Raising a lower bound with T1 and T2 operators, a few at a time: one N=O bond and one lone pair of dinitrogen trioxide with its O1–N2–N3–O4 dihedral at 150°

Dinitrogen trioxide (N₂O₃, SMILES O=N[N+](=O)[O-], with its heavy atoms numbered from the left), turned about its N2–N3 bond so that the dihedral O1–N2–N3–O4 is 150° (from 180°). Bond lengths in Å: O1–N2 1.16. We keep 6 electrons in 5 atom-centred combinations of RHF/6-31G orbitals, and freeze the other 32. They are 1 = sp(O1→N2), 2 = sp(N2→O1), 3 = sp(O1), 4 = p(O1), 5 = p(N2).

Let a_p and b_p remove an up and a down electron from orbital p, and E_pq = a_p†a_q + b_p†b_q. Then H = Σ h_pq E_pq + ½ Σ (pq|rs) (E_pq E_rs − δ_qr E_ps) is defined by these rounded integrals, with h_pq = h_qp and (pq|rs) = (qp|rs) = (rs|pq). Any others are set to zero. That can drop small repulsion integrals, apart from their mean field, which we add to h. With that and the rounding, this H is only a model of the active space. Energies are in millihartree.
h11 = −4430, h22 = −3454, h33 = −4144, h44 = −3878, h55 = −2884, h12 = −839, h13 = −317, h14 = 1, h23 = −142, h25 = −1, h35 = −1, h45 = −123
(11|11) = 1104, (11|22) = 638, (11|33) = 737, (11|44) = 823, (11|55) = 470, (22|22) = 971, (22|33) = 422, (22|44) = 481, (22|55) = 746, (33|33) = 890, (33|44) = 767, (33|55) = 340, (44|44) = 824, (44|55) = 388, (55|55) = 759
(12|12) = 20, (13|13) = 50, (14|14) = 83, (15|15) = 3, (23|23) = 19, (24|24) = 4, (25|25) = 79, (34|34) = 129, (35|35) = 2, (45|45) = 5
(11|12) = 32, (11|13) = 66, (11|23) = −4, (11|45) = −9, (22|12) = 45, (22|13) = 44, (22|23) = −84, (22|45) = −6, (33|12) = −16, (33|13) = −47, (33|23) = 49, (33|45) = −20, (44|12) = 5, (44|13) = 31, (44|23) = 20, (44|45) = −14, (55|12) = 13, (55|13) = 33, (55|23) = −62, (55|45) = −12
(12|13) = 11, (12|23) = −7, (12|45) = 6, (13|23) = −17, (13|45) = 3, (14|15) = 5, (14|24) = 6, (14|25) = 21, (14|34) = 58, (14|35) = −4, (15|24) = 3, (15|25) = 6, (15|34) = 4, (24|25) = 8, (24|34) = 11, (25|34) = 15, (25|35) = −11, (34|35) = −9

E₀ is the lowest energy of this finite-basis H for 6 electrons with total spin 0. ⟨H⟩ is linear in the moments γ_pq = ⟨E_pq⟩ and Γ(pq|rs) = ⟨E_pq E_rs⟩ − δ_qr γ_ps, the spin-free one- and two-electron reduced density matrices (RDMs). As H is real, we can take the state to be real, with γ_pq = γ_qp and Γ(pq|rs) = Γ(rs|pq) = Γ(qp|sr). Minimizing ⟨H⟩ over all values of the moments that meet a chosen set of necessary conditions is a semidefinite program, and gives a lower bound (the variational 2-RDM method, or bootstrap).

Our operators are the excitations E_pq, the triplet excitations M_pq = √6 b_p†a_q, the singlet pairs S_pq = b_q a_p + b_p a_q, the triplet pairs T_pq = √6 a_q a_p, the hole pairs S† and T†, and c_p = √2 a_p and c†. The square roots only clear fractions. Averaging a state over all directions of its spin leaves γ and Γ unchanged, so we always do so, for trial states too. Then γ and Γ determine the averages of our operators' products, through ⟨a_p†a_q⟩ = γ_pq/2, ⟨a_p†b_r†b_s a_q⟩ = [2Γ(pq|rs) + Γ(ps|rq)]/6 and ⟨a_p†a_r†a_s a_q⟩ = [Γ(pq|rs) − Γ(ps|rq)]/6, and the same with a and b exchanged.

The N-representability conditions that we impose are:
- Sum rules, two for the number of electrons and one for the total spin: Σ γ_pp = 6, Σ_r Γ(pq|rr) = 5γ_pq and Σ_r Γ(pr|rq) = −γ_pq.
- The square O†O has ⟨O†O⟩ ≥ 0 for every real combination O of the operators in a chosen basis, so that their moment matrix ⟨A†B⟩ is positive semidefinite. It has a block for each type of operator, and the constant 1 counts as type E. Complete blocks give the P (S, T), Q (S†, T†) and G (E, M) conditions.

For a cubic operator O, the three-body terms cancel in the anticommutator {O†, O} = O†O + OO†, which we take as its square. So ⟨{O†, O}⟩ ≥ 0 is one more condition on the same moments (Erdahl). Cubic operators in the basis get blocks of their own, with entries ⟨{A†, B}⟩. The blocks Ec and Ma hold the products E_pq c_r (spin 1/2) and M_pq a_r (spin 3/2), and if complete they give the T2 condition. Sc and Ta hold S_pq c_r (spin 1/2) and T_pq a_r (spin 3/2), and give T1. Not all are independent, as S_pq c_r + S_qr c_p + S_rp c_q = 0.

This H is small enough to diagonalize, so we do that first. To make a trial state, we take the main kets of the exact lowest state, and optimize and round their amplitudes. This trial state, which we don't normalize, gives an upper bound. In its kets, pq creates the singlet pair a_p†b_q† + a_q†b_p†, and pp creates a_p†b_p†.
ψ = 500|12 33 45⟩ + 489|11 33 45⟩ + 377|12 33 44⟩ + 373|22 33 44⟩ + 367|22 33 45⟩ + 333|11 33 55⟩ + 298|11 33 44⟩ + 254|12 33 55⟩ + 151|22 33 55⟩ + 35|14 25 33⟩ − 34|11 44 55⟩ − 32|11 23 44⟩ − 26|12 44 55⟩ − 21|11 22 33⟩ − 20|13 22 55⟩ + 19|11 23 55⟩ + 18|13 22 44⟩ − 16|11 22 44⟩ − 16|11 22 45⟩ − 16|33 44 55⟩ − 15|13 22 45⟩ − 15|22 44 55⟩ − 5|11 23 45⟩ − 4|13 44 55⟩ − 4|23 44 55⟩
Its energy is U ≈ −15919.618, and its correlation energy, counted from the determinant of its most occupied natural orbitals, is 87. The orbitals hold 1.10, 0.90, 2.00, 1.10 and 0.90 electrons. By the gap we mean U minus the lower bound, and by a gain or loss a rise or fall of the lower bound. We also use E₀ to judge our progress and decide when to stop.

We start with every linear and quadratic operator in the basis. The bound is then −15922.543.

At each step we look for single operators or small groups that would rule out the current minimizer, and shortlist them, mainly by cheap estimates that use ψ. We try each candidate by solving again, and keep the one that raises the bound most per operator. Those that we show or work through are picked afterwards: the winner, and a sample that favours large gains and violations. Choices are made before rounding, and ties or very near ties are broken arbitrarily. Gains, losses and computed bounds follow from the rounded gaps, so a very small gain or loss shows as zero. Moments, matrix entries, weights and other diagnostics are each rounded from unrounded values, so they can disagree in the last digits, or show as zero when small. Numbers are computed in floating point unless they are called proved. Proved bounds are rounded outwards, and the windows between them come from the printed numbers, as do percentages. By the minimizer we mean the optimal moments, taken near their analytic centre if they aren't unique.

The dual solution is a certificate: it writes ⟨H⟩ as the bound plus nonnegative terms, such as weighted squares. A term's slack is its value in ψ, so the slacks add up to the gap and show where the bound, or ψ, falls short. In a tight certificate, an operator's square can therefore have a large weight only if the operator nearly annihilates ψ. A certificate's split into squares isn't unique, so squares that we quote in different places can come from different splits.

Step 1. The gap is 2.925. We try 23 candidates, and show 5.
Slack in each block or other part of the certificate, leaving out any that rounds to zero: E 2.05, M 0.28, S 0.06, S† 0.31, T† 0.23.
Terms with most slack, taking at most one from each block: the square of E55 + 0.91 E22 − 0.55 E44 − 0.93 + … with weight 172 has 0.9; the square of T12† + 0.64 T45† − 0.07 T23† + … with weight 159 has 0.20.
The off-diagonal moments that lower the minimizer's energy most, relative to ψ, are Γ(14|43) = −0.019 (−0.013 in ψ; coefficient 116 in ⟨H⟩, counting every term with this moment), Γ(25|52) = −0.416 (−0.411 in ψ; coefficient 79 in ⟨H⟩), Γ(13|13) = −0.021 (−0.014 in ψ; coefficient 50 in ⟨H⟩) and Γ(14|25) = 0.006 (0.013 in ψ; coefficient 42 in ⟨H⟩).
Gains from some candidates: M31a2, M41a5, M42a5, M51a4 and M52a5 → 0.152; M34a5, M41a4, M42a5, M51a4 and M52a4 → 0.114; M41a2, M51a2 and M52a3 → 0.004; M41a5, M42a5, M51a4 and M52a5 → 0.069; S33c1, S34c5, S44c2, S45c1 and S55c3 → 0.181.
A larger group can help where its members can't. So when progress is slow, we may also add many of a block's operators at once, and repeatedly drop those that the certificate needs least. Of the groups along the way that are small enough for one step (never over 14) and keep over 15% of the gain that the pruning starts with, we take the one that gains most per operator. Blocks that are hardly violated or lack fewer than four operators are left out. A dash means that the operators added gain too little to be worth pruning, or that pruning left no such group. In block Ec the pruning starts from only 64 of the missing operators.
block | lowest eigenvalue if complete | missing operators | gain from all | group left by pruning | its gain | per operator
Ec | −0.011 | 125 | 2.805 | E11c2, E12c2, E13c2, E21c2, E33c2, E41c4, E41c5, E42c5, E44c1, E45c1, E54c2, E54c3, E55c1, E55c2 | 0.251 | 0.018
Ma | −0.011 | 50 | 1.912 | M11a5, M12a4, M13a4, M13a5, M23a4, M23a5, M31a4, M31a5, M32a4, M32a5, M33a5, M41a2, M44a5, M51a2 | 0.576 | 0.041
Sc | −0.014 | 50 | 1.646 | S11c2, S11c3, S14c5, S15c4, S22c1, S33c2, S44c1, S44c2, S55c1, S55c3 | 0.284 | 0.028
We keep M11a5, M12a4, M13a4, M13a5, M23a4, M23a5, M31a4, M31a5, M32a4, M32a5, M33a5, M41a2, M44a5 and M51a2.

Step 2. The gap is 2.349. We try 31 candidates, and show 8.
The minimizer has Γ(45|54) = 0.684 (0.677 in ψ; coefficient 5 in ⟨H⟩) and Γ(44|55) = 0.695 (0.688 in ψ). For A = M54a5, B = M22a4, C = M12a5 and D = M21a4,
⟨{A†, A}⟩ = 3γ55 − Γ(44|55) − 2Γ(45|54) − 3Γ(55|55) = 0.0048
⟨{A†, B}⟩ = Γ(22|55) + 2Γ(25|52) = −0.0829, ⟨{B†, B}⟩ = 3γ22 − 3Γ(22|22) − Γ(22|44) − 2Γ(24|42) = 1.570
⟨{A†, C}⟩ = −Γ(12|45) − 2Γ(15|42) = 0.0380, ⟨{B†, C}⟩ = −2Γ(12|45) − Γ(15|42) = −1.132, ⟨{C†, C}⟩ = 3γ11 − 2Γ(11|22) − 2Γ(11|55) − Γ(12|21) − Γ(15|51) + Γ(22|55) − Γ(25|52) = 1.17
⟨{A†, D}⟩ = Γ(12|55) + 2Γ(15|52) = −0.011, ⟨{B†, D}⟩ = −3Γ(12|22) + Γ(12|44) − Γ(14|42) = 0.32, ⟨{C†, D}⟩ = 0, ⟨{D†, D}⟩ = 3γ22 − 2Γ(11|22) + Γ(11|44) − Γ(12|21) − Γ(14|41) − 2Γ(22|44) − Γ(24|42) = 1.17
So O = A + 0.11B + 0.08C − 0.02D has ⟨{O†, O}⟩ = −0.0013, against 0.00045 in ψ.
Adding M12a5, M21a4, M22a4 and M54a5 gains 0.492.
Gains from other candidates: M21a4, M21a5 and M22a4 → 0.360; M21a4 and M22a4 → 0.233; M21a5 → 0.026; M41a3 → 0.014; M51a3 → 0.049; M52a3 → 0.032; M54a5 → 0.076.
We keep M12a5, M21a4, M22a4 and M54a5.

Step 3. The gap is 1.857. We try 30 candidates, and show 6.
The minimizer has γ45 = 0.896 (0.900 in ψ; coefficient −246 in ⟨H⟩). For A = M41a2, B = M44a5, C = M51a2 and D = M51a3,
⟨{A†, A}⟩ = 3γ44 + Γ(11|22) − 2Γ(11|44) − Γ(12|21) − Γ(14|41) − 2Γ(22|44) − Γ(24|42) = 0.00301
⟨{A†, B}⟩ = Γ(14|25) − Γ(15|24) = −0.00248, ⟨{B†, B}⟩ = 3γ44 − 3Γ(44|44) − Γ(44|55) − 2Γ(45|54) = 0.0062
⟨{A†, C}⟩ = 3γ45 − 2Γ(11|45) − Γ(14|51) − 2Γ(22|45) − Γ(24|52) = −0.00084, ⟨{B†, C}⟩ = 0, ⟨{C†, C}⟩ = 3γ55 + Γ(11|22) − 2Γ(11|55) − Γ(12|21) − Γ(15|51) − 2Γ(22|55) − Γ(25|52) = 0.0058
⟨{A†, D}⟩ = −2Γ(23|54) − Γ(24|53) = −0.0600, ⟨{B†, D}⟩ = 0, ⟨{C†, D}⟩ = Γ(11|23) − Γ(12|31) − 2Γ(23|55) − Γ(25|53) = −0.026, ⟨{D†, D}⟩ = 3γ55 + Γ(11|33) − 2Γ(11|55) − Γ(13|31) − Γ(15|51) − 2Γ(33|55) − Γ(35|53) = 1.67
So O = A + 0.4B + 0.3C + 0.04D has ⟨{O†, O}⟩ = −0.00072, against 0.00088 in ψ.
Adding M51a3 gains 0.126.
Gains from other candidates: M21a5 → 0.071; M41a3 → 0.066; M41a5 → 0.005; M51a4 → 0.005; M51a5 and M52a4 → 0.007.
We keep M51a3, which takes two electrons from sp(O1→N2) and sp(O1) and puts one into p(N2).

In tables, O combines the new operators, and perhaps some already in the basis, so that its square has a negative average at the minimizer.

Step 4. The gap is 1.731. We try 34 candidates, and show 3.
Slack by part: E 1.07, M 0.04, S 0.10, S† 0.20, T† 0.05, Ma 0.27.
add | O | ⟨{O†, O}⟩ | in ψ | gain
M21a5 | M21a5 − M41a2 − 0.9 M51a2 + 0.7 M12a5 − 0.4 M22a4 + 0.12 M11a5 | −0.0042 | 0.0095 | 0.109
M42a3 | M41a2 + 0.5 M44a5 + 0.07 M51a3 + 0.05 M42a3 + 0.02 M32a5 + 0.016 M32a4 | −0.00021 | 0.00069 | 0.096
M52a3 | M41a2 + 0.5 M44a5 + 0.18 M51a3 − 0.15 M52a3 − 0.02 M32a4 | −0.00032 | 0.00086 | 0.089
We keep M21a5, which takes two electrons from sp(O1→N2) and p(N2) and puts one into sp(N2→O1).

Step 5. The gap is 1.622. We try 44 candidates, and show 7.
The minimizer has Γ(44|55) = 0.693 (0.688 in ψ) and Γ(45|54) = 0.682 (0.677 in ψ; coefficient 5 in ⟨H⟩). For A = M41a5, B = M52a5 and C = M42a5,
⟨{A†, A}⟩ = 3γ44 − 2Γ(11|44) + Γ(11|55) − Γ(14|41) − Γ(15|51) − 2Γ(44|55) − Γ(45|54) = 1.1078
⟨{A†, B}⟩ = −2Γ(12|54) − Γ(14|52) = −1.5374, ⟨{B†, B}⟩ = 3γ55 − Γ(22|55) − 2Γ(25|52) − 3Γ(55|55) = 2.1389
⟨{A†, C}⟩ = −2Γ(12|44) + Γ(12|55) − Γ(14|42) − Γ(15|52) = −0.3143, ⟨{B†, C}⟩ = 3γ45 − 2Γ(22|45) − Γ(24|52) − 3Γ(45|55) = 0.364, ⟨{C†, C}⟩ = 3γ44 − 2Γ(22|44) + Γ(22|55) − Γ(24|42) − Γ(25|52) − 2Γ(44|55) − Γ(45|54) = 0.76
So O = A + 0.7B + 0.08C has ⟨{O†, O}⟩ = −0.0012, against 0.0036 in ψ.
Adding M41a5, M42a5 and M52a5 gains 0.034, and separately they gain 0.015, 0.021 and 0.015.
Other candidates:
add | O | ⟨{O†, O}⟩ | in ψ | gain
M41a3 | (no short one found with round coefficients and a sizeable violation) | – | – | 0.047
M41a5, M52a5 | M54a5 + 0.4 M41a5 − 0.3 M51a2 + 0.3 M52a5 + 0.18 M22a4 − 0.13 M21a5 | −0.00047 | 0.0020 | 0.016
M42a5 | M44a5 − 0.18 M11a5 + 0.17 M12a4 + 0.035 M21a4 + 0.02 M42a5 + 0.01 M23a4 | −0.00018 | 0.00058 | 0.021
M51a5 | M44a5 − 0.18 M11a5 + 0.17 M12a4 + 0.04 M21a4 + 0.01 M23a4 − 0.01 M51a5 | −0.000084 | 0.00044 | 0.019
M52a4 | M44a5 − 0.18 M11a5 + 0.168 M12a4 + 0.035 M21a4 − 0.012 M52a4 + 0.007 M23a4 | −0.000035 | 0.00035 | 0.016
M52a5 | M54a5 + 0.16 M22a4 − 0.114 M21a5 + 0.01 M52a5 + 0.007 M11a5 − 0.007 M13a5 | −0.000077 | 0.00037 | 0.015
We keep M41a3, which takes two electrons from sp(O1→N2) and sp(O1) and puts one into p(O1).

Step 6. The gap is 1.575. We try 44 candidates, and show 7.
The minimizer has Γ(45|54) = 0.682 (0.677 in ψ; coefficient 5 in ⟨H⟩) and Γ(44|55) = 0.693 (0.688 in ψ). For A = M44a5, B = M11a5, C = M12a4 and D = M42a5,
⟨{A†, A}⟩ = 3γ44 − 3Γ(44|44) − Γ(44|55) − 2Γ(45|54) = 0.005688
⟨{A†, B}⟩ = −Γ(11|44) − 2Γ(14|41) = 0.07621, ⟨{B†, B}⟩ = 3γ11 − 3Γ(11|11) − Γ(11|55) − 2Γ(15|51) = 1.5647
⟨{A†, C}⟩ = Γ(12|54) + 2Γ(14|52) = 0.05790, ⟨{B†, C}⟩ = Γ(12|54) − Γ(14|52) = 1.4794, ⟨{C†, C}⟩ = 3γ11 − 2Γ(11|22) − 2Γ(11|44) − Γ(12|21) − Γ(14|41) + Γ(22|44) − Γ(24|42) = 1.5247
⟨{A†, D}⟩ = −3Γ(24|44) + Γ(24|55) − Γ(25|54) = −0.0185, ⟨{B†, D}⟩ = −Γ(11|24) − 2Γ(12|41) = 0.023, ⟨{C†, D}⟩ = −3Γ(14|54) = 0.016, ⟨{D†, D}⟩ = 3γ44 − 2Γ(22|44) + Γ(22|55) − Γ(24|42) − Γ(25|52) − 2Γ(44|55) − Γ(45|54) = 0.76
So O = A − 0.16B + 0.113C + 0.027D has ⟨{O†, O}⟩ = −0.00013, against 0.00078 in ψ.
Adding M42a5 gains 0.032.
Other candidates:
add | O | ⟨{O†, O}⟩ | in ψ | gain
M41a4 | M44a5 − 0.16 M11a5 + 0.115 M12a4 + 0.01 M41a4 + 0.008 M22a4 + 0.008 M23a4 | −0.00015 | 0.00034 | 0.031
M41a4, M52a4 | M44a5 + 0.33 M52a4 + 0.25 M41a4 − 0.15 M11a5 + 0.1 M12a4 | −0.00067 | 0.0016 | 0.032
M41a5, M42a4, M42a5, M43a5, M53a4 | M41a5 − 0.74 M42a4 − 0.14 M43a5 − 0.13 M53a4 + 0.1 M42a5 | −0.0040 | 0.0016 | 0.203
M41a5, M52a5 | M44a5 − 0.5 M41a5 − 0.35 M52a5 − 0.16 M11a5 + 0.11 M12a4 | −0.00064 | 0.0023 | 0.026
M51a5 | M44a5 − 0.16 M11a5 + 0.115 M12a4 − 0.014 M51a5 + 0.01 M22a4 + 0.01 M23a4 | −0.00015 | 0.00056 | 0.031
S25c4, S35c4, S44c1, S44c2, S45c1 | S44c2 − 0.67 S45c1 − 0.34 S44c1 − 0.33 S25c4 − 0.1 S35c4 | −0.0027 | 0.010 | 0.007
We keep M41a5, M42a4, M42a5, M43a5 and M53a4. To see why M41a5 and M42a4 go together, note that (M41a5)†|22 33 44⟩ = (M42a4)†|12 33 45⟩. These kets have amplitudes 373 and 500 in ψ, so they cancel in the adjoint of M41a5 − 0.75 M42a4. Its square averages to 0.007 in ψ, against 1.1 for M41a5 alone. The new certificate has M42a4 in the square of M41a5 − 0.74 M42a4 − 0.1 M53a4 + 0.07 M42a5 + …, with weight 73, and its cross terms with M42a4 supply −7.6 of the coefficient −12 of Γ(22|45) in ⟨H⟩.

At step 5 we also tried adding many operators at once and pruning them, but got no better small group. With 26 operators added, the bound is −15920.990 and the gap is 1.372. We stop here to keep the program small.

Gains from completing one block: Ec → 1.265; Ma → 0.359; Sc → 0.318; Ta → 0.000.
Completing every cubic block would leave a gap of 0.103.

To see which of the first 5 choices still matter, we take each out of the final basis in turn:
operators | gain when added | loss if removed now
M11a5, M12a4, M13a4, M13a5, M23a4, M23a5, M31a4, M31a5, M32a4, M32a5, M33a5, M41a2, M44a5, M51a2 | 0.576 | 1.265
M12a5, M21a4, M22a4, M54a5 | 0.492 | 0.351
M51a3 | 0.126 | 0.102
M21a5 | 0.109 | 0.052
M41a3 | 0.047 | 0.074

A cheaper search takes the candidate with the highest score per operator at each step, without trying the others. Let −v be the lowest eigenvalue that the candidate's block would have at the minimizer, and s the average in ψ of that eigenvector's square. To offset the factors √6, we divide the violations in blocks Ma and Ta by 1.5 before comparing them. From the same start, each score picks up to 14 operators, and stops sooner if it finds no candidate that fits. These are its picks, and the gap after each:
By the violation v: S34c5, S44c2, S45c1 and S55c3 → 2.848; S33c1 → 2.744; S25c4 → 2.637; S45c2 and S55c1 → 2.536; S13c2, S23c1 and S44c1 → 2.391; S11c2 and S22c1 → 2.153; S33c2 → 2.081.
By the relative violation v/(v + s): M34a5, M41a4, M51a4 and M52a4 → 2.846; M41a5 and M52a5 → 2.585; M42a4 → 2.562; M43a4 → 2.469; M31a2 → 2.382; M51a5 → 2.350; M12a3 → 2.320; M14a5 → 2.310; M32a3 → 2.285; M21a3 → 2.029.
By their product v²/(v + s): M34a5, M41a4, M51a4 and M52a4 → 2.846; M11a2, M42a5, M43a4 and M53a4 → 2.491; M51a5 → 2.441; M21a2 → 2.379; M41a5 and M42a4 → 2.188; M14a5 → 2.163; M43a5 → 2.126.
The search above, which also added many operators at once and pruned them, left 2.349 after 14 operators.

The sum-of-squares certificate for the conditions that we chose, rounded to rational numbers and verified in exact arithmetic, proves E₀ ≥ −15920.991. These are some of its main squares:
weight | operator | slack
248 | E22 + 0.8 E55 + 0.66 E12 − 0.93 + … | 0.69
166 | M44a5 + 0.3 M54a5 + 0.23 M33a5 + 0.19 M51a2 + … | 0.05
100 | M33a5 + 0.56 M13a5 + 0.44 M31a5 + 0.42 M23a5 + … | 0.07
87 | M54a5 + 0.48 M31a4 + 0.46 M32a4 + 0.37 M12a5 + … | 0.13
73 | M41a5 − 0.74 M42a4 − 0.1 M53a4 − 0.1 M43a5 + … | 0.08
36 | M12a4 + 0.66 M21a4 − 0.54 M11a5 − 0.37 M21a5 + … | 0.05
Note that M13a5|12 33 45⟩ = −M23a5|11 33 45⟩ and M13a5|14 25 33⟩ = M23a5|11 33 45⟩. In ψ, |12 33 45⟩, |14 25 33⟩ and |11 33 45⟩ have amplitudes 500, 35 and 489, so they cancel in M13a5 + 0.95 M23a5. Its square averages to 0.067 in ψ, against 1.1 for M13a5 alone.
Note that (M31a4)†|12 33 45⟩ = −(M32a4)†|11 33 45⟩. These kets have amplitudes 500 and 489 in ψ, so they cancel in the adjoint of M31a4 + M32a4. Its square averages to 0.086 in ψ, against 1.2 for M31a4 alone.
Note that (M12a4)†|11 33 45⟩ = (M11a5)†|12 33 44⟩. These kets have amplitudes 489 and 377 in ψ, so they cancel in the adjoint of M12a4 − 1.3 M11a5. Its square averages to 0.32 in ψ, against 1.5 for M12a4 alone.

With the trial state, we have proved −15920.991 ≤ E₀ ≤ −15919.618, a window of 1.373, or 1.6% of ψ's correlation energy. Our earlier diagonalization gave E₀ ≈ −15919.674, so the lower bound is off by 1.317 and the upper by 0.056.